The one-dimensional soft-Coulomb model of [Li–H–He]²⁺

Four electrons on a continuous line repel by w(r) = 1/√(r² + 0.5625), in atomic units. Fixed nuclei of charges 3, 1 and 2 at x = −2, 0 and 2 attract each with v(x) = −3/√((x + 2)² + 0.5625) − 1/√(x² + 0.5625) − 2/√((x − 2)² + 0.5625). E is the lowest singlet, and E′ the second singlet. Nuclear repulsion is not included.

Bounds, including those on v, orbital energies and Onsager's cost, are rounded outwards (lower ones down, upper ones up). Gaps and the percentage recovered come from the printed numbers.

Cutting the line at ±10 with Neumann conditions can only lower E, and v ≥ −0.640 outside. With one, two, three or four electrons out there, their repulsion dropped and the rest bounded as below, the energy is at least −9.820 − 0.640 = −10.460, −7.225 − 2 × 0.640 = −8.505, −4.064 − 3 × 0.640 = −5.984 or −4 × 0.640 = −2.560. So a lower bound for |x| < 10 holds on the whole line, up to −10.460.

At the nuclei, v(−2) = −4 − 1/√4.5625 − 2/√16.5625 = −4.960, v(0) = −3/√4.5625 − 4/3 − 2/√4.5625 = −3.674 and v(2) = −3/√16.5625 − 1/√4.5625 − 8/3 = −3.872. Inside the cuts, orbitals 1 to 6 have energies of at least −4.064, −3.358, −2.910, −2.257, −1.722, −1.327. Dropping w gives E ≥ −2 × 4.064 − 2 × 3.358 = −14.844.

Onsager: w is positive definite, so the four electrons with countercharges 1.5, 0.9 and 1.1 at −2, 0 and 2 have energy ≥ 0, self-terms included. In place of their repulsion, v becomes −1.5/√((x + 2)² + 0.5625) − 0.1/√(x² + 0.5625) − 0.9/√((x − 2)² + 0.5625), at a cost of ½(4 + 1.5² + 0.9² + 1.1²)w(0) + 2.34w(2) + 1.65w(4) ≤ 7.015. The new levels inside the cuts give E ≥ −2 × 1.656 − 2 × 1.214 − 7.015 = −12.755, recovering 65% of w's effect (about 3.23).

A preliminary trial state gives E ≤ −11.61. Bazley's inequality w ≥ P[P(w + c)⁻¹P]⁻¹P − c holds for any projection P and shift c > 0. If P keeps the orbital products with energy under the cutoff −11.61 + 6c, all others stay at or above −11.61, and a finite matrix gives the bound. Projected singly, the pairs in the orbitals (1,1,2,2), even or odd under exchange, would trade means for harmonic means:
pair | number | ⟨w⟩ | 1/⟨1/(w + 0.1)⟩ − 0.1
(1,1) even | 1 | 0.979 | 0.885
(1,2) odd | 3 | 0.448 − 0.050 ≈ 0.398 | 0.352
(1,2) even | 1 | 0.448 + 0.050 ≈ 0.498 | 0.390
(2,2) even | 1 | 0.785 | 0.625
First order is about −14.844 + 0.979 + 3 × 0.398 + 0.498 + 0.785 ≈ −11.388. The cutoff −11.01 keeps 66 singlets and gives −11.649. The best trial state's main configurations in the first eight orbitals have these uncertified weights.
orbitals | energy | in that matrix's lowest state | in the best trial state
(1,1,2,2) | −2 × 4.064 − 2 × 3.358 = −14.844 | 0.8096 | 0.8074
(1,1,2,3) | −2 × 4.064 − 3.358 − 2.910 = −14.396 | 0.1291 | 0.1271
(1,1,2,4) | −2 × 4.064 − 3.358 − 2.257 = −13.743 | 0.0235 | 0.0234
(1,2,2,3) | −4.064 − 2 × 3.358 − 2.910 = −13.690 | 0.0142 | 0.0128
(1,2,2,4) | −4.064 − 2 × 3.358 − 2.257 = −13.037 | 0.0058 | 0.0066
(1,1,2,5) | −2 × 4.064 − 3.358 − 1.722 = −13.208 | 0.0046 | 0.0046
(1,1,2,6) | −2 × 4.064 − 3.358 − 1.327 = −12.813 | 0.0025 | 0.0028
all others | – | 0.0107 | 0.0153

Rayleigh–Ritz with walls at ±10 gives upper bounds, and gaps are relative to w's effect, 3.23.
c | cutoff | Neumann states | lower | upper | gap | time
0.1 | −11.01 | 66 | −11.649 | −11.613 | 1.1% | 70 ms
0.3 | −9.81 | 178 | −11.632 | −11.616 | 0.50% | 0.14 s
0.7 | −7.41 | 847 | −11.6228 | −11.6185 | 0.13% | 0.64 s
With fewer states, Neumann cuts at ±3 give −12.156 inside but only −13.698 outside, and walls there give −10.924. Neumann cuts at ±5 give −11.625 inside and −11.273 outside, and walls there give −11.616. Altogether −11.6228 ≤ E ≤ −11.6185.

The same method encloses the other state.
state | bound without w (inside the cuts) | main orbitals and weight | lower | upper | minus E
second singlet | −14.396 | (1,1,2,3), 52% | −11.0230 | −11.0183 | [0.5955, 0.6045]

Moving the three nuclei gives:
spacings | nuclear repulsion | that plus E | E′ − E
1, 1 | 5w(1) + 6w(2) = 6.8090 | [−7.1303, −7.1242] | [0.9448, 0.9563]
1.5, 1.5 | 5w(1.5) + 6w(3) = 4.9217 | [−7.6994, −7.6946] | [0.7872, 0.8003]
2, 2 | 5w(2) + 6w(4) = 3.81513 | [−7.8077, −7.8033] | [0.5955, 0.6045]
2.5, 2.5 | 5w(2.5) + 6w(5) = 3.1024 | [−7.8036, −7.7959] | [0.4042, 0.4300]
3.5, 3.5 | 5w(3.5) + 6w(7) = 2.2491 | [−7.765, −7.746] | [0.163, 0.200]
So along this path the total has a local minimum between (1.5, 1.5) and (3.5, 3.5).